An image state outside a dielectric in a pressing field and a parallel magnetic field

The image charge is 0.5, and its plane lies β = 1 behind the wall, so v = 0.125/(z + 1). In atomic units H = −½ d²/dz² + V on the continuum z > 0, with a hard wall at 0 and V = −v + 0.001z + 0.0008z², for B = 0.04 and an orbit centred on the wall. Enclose E, the lowest level.

Bounds are rounded outwards (lower ones down, upper ones up), and coefficients so as to lower each tangent and raise the parabola. Gaps and percentages come from the printed numbers.

Near 0, v ≈ 0.125 − 0.125z, and far out v ≈ 0.125/z − 0.125/z². Since V ≥ −0.125/z, the Coulomb level with no nodes, n = 1, gives E ≥ −0.125²/(2·1²) = −1/128. V is convex in 1/z, so it lies above its tangent at z = 4.3, 0.04852 − 0.228/z. Hence E ≥ 0.04852 − 0.228²/(2·1²) ≥ 0.02252. V is concave in z², so it lies below the parabola −0.02461 + 0.00116z² that touches at z = 5.5. Its frequency is ω = √0.00232, so E ≤ −0.02461 + 1.5ω ≤ 0.04764.

The positive function ψ = z (z + 49)^(112.7) exp(−2.34z) has
  Hψ/ψ = V − 2.7378 + 0.04/z + 266.018/(z + 49) − 6294.295/(z + 49)².
Interval arithmetic shows that this exceeds 0.0414 everywhere, so by Barta's theorem E does too.
Some values, each from the unrounded v:
z | z·v | V | tangent | parabola | Hψ/ψ
0.2 | 0.0208 | −0.104 | −1.09 | −0.0246 | 0.165
0.5 | 0.0417 | −0.0826 | −0.407 | −0.0243 | 0.0648
1 | 0.0625 | −0.0607 | −0.179 | −0.0235 | 0.0441
3 | 0.0938 | −0.0211 | −0.0275 | −0.0142 | 0.0424
4 | 0.100 | −0.00820 | −0.00848 | −0.00605 | 0.0424
5 | 0.104 | 0.00417 | 0.00292 | 0.00439 | 0.0421
8 | 0.111 | 0.0453 | 0.0200 | 0.0496 | 0.0422
10 | 0.114 | 0.0786 | 0.0257 | 0.0914 | 0.0454
30 | 0.121 | 0.746 | 0.0409 | 1.02 | 0.368

Temple's E ≥ ⟨H⟩ − variance/(ρ − ⟨H⟩) needs a floor ρ under all but one level. The tangent at z = 6.7, with n = 2, gives 0.119 − 0.6208²/(2·2²) ≥ 0.0708. Counting nodes in a staircase below V gives ρ = 0.1282. The trial φ = z (1 + 0.41z)exp(−0.41z) has Hφ = z (0.25215 − 0.0344605z)exp(−0.41z) + Vφ, so ⟨H⟩ ≈ 0.03602 − 0.02425 + 0.00523 + 0.02753 = 0.04453, the first term being kinetic, with variance 4.01e-4. Subtracting 4.01e-4/0.0837 gives E ≥ 0.0397.

Lehmann's and Ritz's bounds from z (1 + αz)exp(−αz), with a geometric sequence of α chosen afresh in each row. The moments (uncertified) are Ritz's, and the variance is that of the mixture with the highest Temple bound. Gaps are relative to the last ⟨v⟩.
functions | first α | ratio | ⟨z⟩ | ⟨v⟩ | variance | lower | upper | gap/⟨v⟩ | seconds, given the α
1 | 0.41 | – | 5.23 | 0.0242 | 4.0e-4 | 0.0397 | 0.0446 | 0.21 | 0.007
2 | 0.54 | 1.2 | 4.99 | 0.0243 | 1.8e-4 | 0.0413 | 0.0431 | 0.075 | 0.01
3 | 0.54 | 1.3 | 5.13 | 0.0239 | 4.3e-5 | 0.04223 | 0.04271 | 0.020 | 0.01
5 | 0.4 | 1.3 | 5.10 | 0.0239 | 7.2e-6 | 0.042473 | 0.042539 | 0.0028 | 0.01
8 | 0.4 | 1.2 | 5.09 | 0.0239 | 3.8e-7 | 0.0425201 | 0.0425221 | 8.4e-5 | 0.02
12 | 0.3 | 1.2 | 5.09 | 0.0239 | 2.3e-8 | 0.04252153 | 0.04252175 | 9.2e-6 | 0.03
17 | 0.2 | 1.2 | 5.09 | 0.0239 | 4.1e-10 | 0.0425217288 | 0.0425217335 | 2.0e-7 | 0.04

So 0.0425217288 ≤ E ≤ 0.0425217335. Half of the variance comes from z < 6.7 with one function, and from z < 21 with 17. Relative to ⟨v⟩, the earlier lower bounds fall short of the best upper one by 211% (Coulomb), 84% (tangent) and 4.7% (Barta).

Varying B:
B | tangent | parabola | lower | upper
0.014 | 0.00554 | 0.01795 | 0.013302 | 0.013305
0.028 | 0.01389 | 0.03304 | 0.028115 | 0.028116
0.04 | 0.02252 | 0.04764 | 0.042521 | 0.042522
0.056 | 0.03479 | 0.06824 | 0.062881 | 0.062891
0.112 | 0.0822 | 0.14438 | 0.138661 | 0.138663